Ground-state bootstrap of three planar rotors with chiral coupling

The angles φⱼ have period 2π, and nⱼ = −i ∂/∂φⱼ has no cut-off. H = n₁² + n₂² + n₃² + V, with
  V = −cos 2φ₁ + 3 sin(φ₁ − φ₃) + 3 sin(φ₁ − φ₂) − cos 2φ₂ − cos 2φ₃.
Bound the ground energy E₀ on both sides.

Bounds are rounded outwards (lower ones down, upper ones up). Gaps and growth factors come from the printed numbers.

The ground state is invariant under (φ₁, φ₂, φ₃) → (−φ₁, −φ₂ + π, −φ₃ + π), (φ₁, φ₂, φ₃) → (φ₁ + π, φ₂ + π, φ₃ + π) and (φ₂, φ₃) → (φ₃, φ₂). For an angle θ, write i[H, θ] = 2κm with [θ, m] = i, and V′ = i[m, V]. The stationarity of m sin tθ is the recursion 2κt⟨m cos tθ m⟩ = ⟨V′ sin tθ⟩ − ½κt³⟨cos tθ⟩. For instance, at t = 1:
  θ = 2φ₁: κ = 4, m = 0.5n₁, V′ = sin 2φ₁ + 1.5 cos(φ₁ − φ₃) + 1.5 cos(φ₁ − φ₂)
    ⟨m cos θ m⟩ = (2 − 8⟨cos 2φ₁⟩ + 3⟨sin(φ₁ + φ₂)⟩ + 3⟨sin(φ₁ + φ₃)⟩ − 2⟨cos 4φ₁⟩ + 3⟨sin(3φ₁ − φ₃)⟩ + 3⟨sin(3φ₁ − φ₂)⟩)/32
  θ = φ₁ − φ₃: κ = 2, m = 0.5n₁ − 0.5n₃, V′ = sin 2φ₁ + 3 cos(φ₁ − φ₃) + 1.5 cos(φ₁ − φ₂) − sin 2φ₃
    ⟨m cos θ m⟩ = (4⟨cos(φ₁ + φ₃)⟩ − 4⟨cos(φ₁ − φ₃)⟩ + 3⟨sin(φ₂ − φ₃)⟩ − 2⟨cos(3φ₁ − φ₃)⟩ + 6⟨sin(2φ₁ − 2φ₃)⟩ + 3⟨sin(2φ₁ − φ₂ − φ₃)⟩ − 2⟨cos(φ₁ − 3φ₃)⟩)/16
  θ = 2φ₂: κ = 4, m = 0.5n₂, V′ = −1.5 cos(φ₁ − φ₂) + sin 2φ₂
    ⟨m cos θ m⟩ = (2 − 3⟨sin(φ₁ + φ₂)⟩ − 8⟨cos 2φ₂⟩ + 3⟨sin(φ₁ − 3φ₂)⟩ − 2⟨cos 4φ₂⟩)/32

For a real periodic F, H is the local energy ε = (H exp F)/exp F plus a positive form in the operators ∂ⱼ − ∂ⱼF. Take
  F = 0.1 cos 2φ₁ − 0.6 sin(φ₁ − φ₃) − 0.6 sin(φ₁ − φ₂) + 0.2 cos 2φ₂ + 0.2 cos 2φ₃
  ∂₁F = −0.2 sin 2φ₁ − 0.6 cos(φ₁ − φ₃) − 0.6 cos(φ₁ − φ₂)
  ∂₂F = 0.6 cos(φ₁ − φ₂) − 0.4 sin 2φ₂
  ∂₃F = 0.6 cos(φ₁ − φ₃) − 0.4 sin 2φ₃
  ε = −0.9 − 0.6 cos 2φ₁ + 0.12 sin(φ₁ + φ₂) + 0.12 sin(φ₁ + φ₃) + 1.8 sin(φ₁ − φ₃) + 1.8 sin(φ₁ − φ₂) − 0.2 cos 2φ₂ − 0.36 cos(φ₂ − φ₃) − 0.2 cos 2φ₃ + 0.02 cos 4φ₁ − 0.12 sin(3φ₁ − φ₃) − 0.12 sin(3φ₁ − φ₂) − 0.36 cos(2φ₁ − 2φ₃) − 0.36 cos(2φ₁ − φ₂ − φ₃) − 0.36 cos(2φ₁ − 2φ₂) − 0.24 sin(φ₁ − 3φ₃) − 0.24 sin(φ₁ − 3φ₂) + 0.08 cos 4φ₂ + 0.08 cos 4φ₃
A sum of squares proves ε ≥ −4.09, so E₀ ≥ −4.09.

At level L, an operator O combines products of up to L of V's exponentials, and of up to L − 1 with one nⱼ. Every state has ⟨O†O⟩ ≥ 0, and the ground state is stationary and has ⟨O†[H, O]⟩ ≥ 0 too. The least and greatest ⟨H⟩ that they allow bound E₀, by exactly checked semidefinite duals. The gap is from the lower bound to the best trial energy, relative to the energy gained from V, −E₀ ≈ 3.16.

L | operators | lower, from ⟨O†O⟩ alone | lower | upper | gap | seconds
1 | 14 | −3.76 | −3.56 | none | 0.13 | 0.1
2 | 86 | −3.208 | −3.181 | −0.33 | 0.0060 | 6

Trial states give E₀ ≤ −2.64 (a product state) and E₀ ≤ −3.162 (all |nⱼ| ≤ 9). With constraints left out at level 2:

restriction | lower | distance from the best trial energy grows by
no exponential multiplies an nⱼ | −3.258 | ×5.1
only multiples of one term's angle | −3.207 | ×2.4
⟨O†[H, O]⟩ ≥ 0 only at level 1, stationarity kept | −3.204 | ×2.2
no new operator uses φ₁ − φ₃ or φ₁ − φ₂ | −3.28 | ×6.2
no new operator uses 2φ₂ or 2φ₃ | −3.224 | ×3.3

The constraints bound other means too. The last two columns are uncertified.

mean of | certified at level 2, with ⟨H⟩ ≤ the trial energy | an optimum of ⟨O†O⟩ ≥ 0 at level 1 | product state
sin(φ₁ − φ₂) | [−0.718, −0.694] | −0.71 | −0.66
cos 2φ₁ | [−0.13, −0.003] | −0.14 | −0.39
cos 2φ₂ | [0.22, 0.33] | 0.42 | 0.49
n₁² | [0.527, 0.584] | 0.39 | 0.54
n₁n₂ | [−0.285, −0.253] | −0.20 | 0 within 10⁻⁴
n₃² | [0.458, 0.553] | 0.41 | 0.69

The mean of −cos 2φ₁ is provably positive, so that term is frustrated. Second-order perturbation theory gives −4.88, which is provably too low. The harmonic approximation min V + ½Σω, with min V ≈ −7.036 and ω ≈ 1.22, 3.61, 4.33, gives −2.456, which is provably too high.